Rydberg blockade on a king's graph with vacancies (12 atoms), at detuning Δ = 2

12 atoms sit on a square grid of spacing 1 (dots are empty):
  1  2  3  4  5
  6  .  7  .  8
  .  9 10  . 11
  .  .  . 12  .
A radius of 1.6 blockades 18 pairs: 1–2, 1–6, 2–3, 2–6, 2–7, 3–4, 3–7, 4–5, 4–7, 4–8, 5–8, 6–9, 7–9, 7–10, 8–11, 9–10, 10–12, 11–12. No such pair may be doubly excited. In units of half the Rabi frequency, H = −Σ σˣᵢ − Δk on the allowed configurations, where k counts excited atoms and Δ = 2. Bound the lowest energy E₀.

Bounds, including those on Hψ/ψ, ⟨k⟩ and the cliques' levels, are rounded outwards (lower ones down, upper ones up). Widths come from the printed bounds.

Keeping the blockade only inside the cliques {1,2,6}, {3}, {4,5,8}, {7,9,10}, {11,12} enlarges the space, which can only lower the energy. Each clique is then a superatom whose drive grows as √size, with lowest level −(2 + √(4 + 4×3))/2 = −3, −(2 + √(4 + 4×2))/2 > −2.733 and −(2 + √(4 + 4×1))/2 > −2.415, so E₀ ≥ −3×3 − 2.733 − 2.415 = −14.148.

Off-diagonal elements are ≤ 0, so E₀ ≥ min Hψ/ψ for any ψ > 0 (Barta). The N(k) configurations with k excitations leave at most F(k) atoms free to be excited. Take ψ = 1.18ᵏ. Then Hψ/ψ (last column) is lowest for an excited set that leaves the most free:
k | N | such a set | its free atoms | F | −k/1.18 − 2k − 1.18F ≥
0 | 1 | {} | {1…12} | 12 | −14.16
1 | 12 | {1} | {3,4,5,7…12} | 9 | −13.47
2 | 48 | {5,11} | {1,2,3,6,7,9,10} | 7 | −13.96
3 | 76 | {1,3,5} | {9,10,11,12} | 4 | −13.27
4 | 42 | {1,3,5,9} | {11,12} | 2 | −13.75
5 | 5 | {1,3,5,9,11} | {} | 0 | −14.24
So this ψ gives E₀ ≥ −14.24. From above, ψ = 1.7ᵏ weights the rows by N×2.89ᵏ ≈ 1, 34.7, 401, 1834, 2930, 1008. The unrounded weights give ⟨k⟩ ≥ 3.720, so E₀ ≤ −(2 + 2/1.7)⟨k⟩ ≤ −11.81.

Now let ψ be any function of k. Barta gives E₀ ≥ −13.76 if every ratio r(k) = ψ(k+1)/ψ(k) has F(k)r(k) ≤ 13.76 − 2k − k/r(k−1). Rounding each down:
  r(0) = 13.76/12 → 1.146
  r(1) = (13.76 − 2 − 1/1.146)/9 → 1.209
  r(2) = (13.76 − 4 − 2/1.209)/7 → 1.157
  r(3) = (13.76 − 6 − 3/1.157)/4 → 1.291
  r(4) = (13.76 − 8 − 4/1.291)/2 → 1.33
and finally 13.76 − 10 − 5/1.33 ≈ 0.00060 ≥ 0. This is a tridiagonal eigenproblem with squared off-diagonals (k+1)F(k) = 12, 18, 21, 16, 10. Rayleigh's upper bound replaces F(k) by its mean (k+1)N(k+1)/N(k), giving 12, 2²×48/12 ≈ 16.0, 3²×76/48 ≈ 14.3, 4²×42/76 ≈ 8.84, 5²×5/42 ≈ 2.98.

Or each excited atom brings its own factor:
atoms | neighbours | factor | true occupation ≈
1 | 1: {2,6} | 1.3 | 0.73
5 | 5: {4,8} | 1.3 | 0.73
11 | 11: {8,12} | 1.34 | 0.52
12 | 12: {10,11} | 1.34 | 0.27
3 | 3: {2,4,7} | 1.81 | 0.82
6 | 6: {1,2,9} | 1.3 | 0.08
8 | 8: {4,5,11} | 1.3 | 0.08
9 | 9: {6,7,10} | 1.32 | 0.51
10 | 10: {7,9,12} | 1.32 | 0.27
2 | 2: {1,3,6,7} | 0.49 | 0.004
4 | 4: {3,5,7,8} | 0.49 | 0.004
7 | 7: {2,3,4,9,10} | 0.3 | 0.005
Of the 184 configurations, none is worse than the first of these three:
  {6,7,8,12} excited, none free: −8 − 2/1.3 − 1/0.3 − 1/1.34 ≥ −13.619
  {5,6,7,12} excited, none free: −8 − 2/1.3 − 1/0.3 − 1/1.34 ≥ −13.619
  {5,6,7,11} excited, none free: −8 − 2/1.3 − 1/0.3 − 1/1.34 ≥ −13.619
So E₀ ≥ −13.619, against −14.24 with one factor.

Barta's and Rayleigh's bounds, each optimized separately, with parameters counted after symmetry and widths relative to the 2.7221 that driving provably gains below −10:
  ψ(k), from the two tridiagonal eigenvalues (5 parameters): [−13.7579, −11.9526], 66%
  a factor per excited atom (12 parameters): [−13.5981, −12.6488], 35%
  × a function of k (16 parameters): [−13.3407, −12.6535], 25%
  × a factor per free atom (26 parameters, 0.1 s): [−12.8890, −12.7110], 6.5%
  × pair factors at distance 2 in the blockade graph (40 parameters, 0.1 s): [−12.8699, −12.7117], 5.8%
  eigenvector (all 184 configurations): [−12.7222, −12.7221]

Elsewhere ψ(k) gives [−2.61, −2.49] at Δ = −4, [−7.45, −6.41] at Δ = 0 and [−100.50, −100.14] at Δ = 20. For large Δ the ends approach −5Δ − 10/Δ and −5Δ − 2.98/Δ.